Exactly solvable pieces for the spin-1/2 Heisenberg model on the tetragonal lattice, J = (1, 3/4)

Spins 1/2 sit on the infinite tetragonal lattice (square layers in a simple stack). Its 3D cell has one site (A), and A(1,0,0) is A shifted by (1,0,0) cells. Each cell's three bonds form two symmetry classes:
class 1, J₁ = 1: A–A(1,0,0), A–A(0,1,0) (in a layer, making sheets)
class 2, J₂ = 3/4: A–A(0,0,1) (between layers, making chains)
H = Σ J Sᵢ·Sⱼ counts each bond once, with ħ = 1. Bound the ground-state energy per site, e.

Decimal bounds are rounded outwards (lower ones down, upper ones up). Gaps and percentages come from the printed numbers.

Let cₖ be the mean of ⟨S·S⟩ over class k. The classes have 2 and 1 bonds per site, so e = 2c₁ + (3/4)c₂. An operator inequality on a small piece, averaged over its symmetry copies, constrains c₁ and c₂ in any state. Minimizing e under such constraints gives a lower bound. A piece's sites are numbered as listed, and a sum of spins shares its letter with its quantum number.

Single bonds allow −3/4 ≤ c₁, c₂ ≤ 1/4, so e ≥ −33/16, with the optimum c = (−3/4, −3/4).

Stars.
(a) On the four-arm star {A, A(1,0,0), A(−1,0,0), A(0,1,0), A(0,−1,0)}, K = S₂+S₃+S₄+S₅ and T = S₁+K give S₁·K = (1/2)T(T+1) − (1/2)K(K+1) − 3/8, with minimum −3/2 at (K, T) = (2, 3/2) (next −1 at (1, 1/2), then 0 at (0, 1/2)). Its four bonds of class 1 give 4c₁ ≥ −3/2, which the last optimum's −3 violates.
(b) On the six-arm star {A, A(1,0,0), A(−1,0,0), A(0,1,0), A(0,−1,0), A(0,0,1), A(0,0,−1)}, K = S₂+…+S₇ and T = S₁+K give S₁·K = (1/2)T(T+1) − (1/2)K(K+1) − 3/8, with minimum −2 at (K, T) = (3, 5/2) (next −3/2 at (2, 3/2), then −1 at (1, 1/2)). Its bonds 1–2, 1–3, 1–4, 1–5 (class 1) and 1–6, 1–7 (class 2) give 4c₁ + 2c₂ ≥ −2, which the last optimum's −9/2 violates.
By (a) and (b), e = (1/8)(4c₁) + (3/8)(4c₁ + 2c₂) ≥ −3/16 − 3/4 = −15/16, now at c = (−3/8, −1/4).

Complete multipartite pieces.
(c) On the square {A, A(1,1,0), A(1,0,0), A(0,1,0)} (opposite corners first), K = S₁+S₂, L = S₃+S₄ and T = K+L give K·L = (1/2)T(T+1) − (1/2)L(L+1) − (1/2)K(K+1), with minimum −2 at (K, L, T) = (1, 1, 0) (next −1 at (1, 1, 1)). Its four bonds of class 1 give 4c₁ ≥ −2, which the last optimum's −3/2 satisfies.
They gain nothing, as c = (−3/8, −1/4) still satisfies both inequalities kept for these pieces. The other is 2c₁ + 2c₂ ≥ −2, from equal weights on the square {A, A(1,0,1), A(1,0,0), A(0,0,1)} (opposite corners first).

Trial states give upper bounds.
Put A up, reversing with each step along the first, second or third axis. Then 2 of 2 and 1 of 1 bonds are antiparallel, so c = (−1/4, −1/4) and e ≤ −11/16 = −0.6875.
On each antiparallel bond, with i up and j down, now apply exp(−2iθ SˣᵢSʸⱼ), and write s = sin θ, u = cos θ. These gates commute, and a partner of spin S shortens a site's mean spin by u^(2S). Summing 2S over a site's partners gives m = 6. With g = uᵐ⁻¹, a gated bond's ⟨S·S⟩ is multiplied by gᵢgⱼ + s(gᵢ + gⱼ):
  c₁ = −(1/4)u¹⁰ − (1/2)su⁵
  c₂ = −(1/4)u¹⁰ − (1/2)su⁵
At s = 0.18, c ≈ (−0.29493, −0.29493) and e ≤ −0.8110.

Each row keeps the pieces above it, except in the last column. Gaps run from the exact fractions above to the −0.8110 of the gated state, relative to its magnitude.
pieces added | inequalities kept for these pieces (the strongest for each left side) | e ≥ | gap | e ≥ from these and single bonds
single bonds | 4 | −2.0625 | 154% | −2.0625
stars | 6 | −0.9375 | 16% | −0.9375
complete multipartite pieces | 2 | −0.9375 | 16% | −1.3750
The last column also rests on:
  for complete multipartite pieces, e = (5/16)(4c₁) + (3/8)(2c₁ + 2c₂) ≥ −5/8 − 3/4 = −11/8
Of the inequalities kept in all rows together, four aren't printed above, as no bound in the table needs them.

So −0.9375 ≤ e ≤ −0.8110. The gated state leaves slack 0.3203 in (a) and 0.2304 in (b). Multiplied by 1/8 and 3/8, that is 32% and 68% of the gap of 0.1265. With e ≤ −0.8110, single bonds and the lettered inequalities force −0.375 ≤ c₁ ≤ −0.124; c₂ ≤ −0.081.

Varying J₂ alone also uses:
  2c₁ + 2c₂ ≥ −3/2, from equal weights on the four-arm star {A, A(1,0,0), A(−1,0,0), A(0,0,1), A(0,0,−1)}
The bound is then a broken line:
J₂ | optimal c | e ≥
0 to 1 | (−3/8, −1/4) | −3/4 − (1/4)J₂
1 to 2 | (−1/4, −1/2) | −1/2 − (1/2)J₂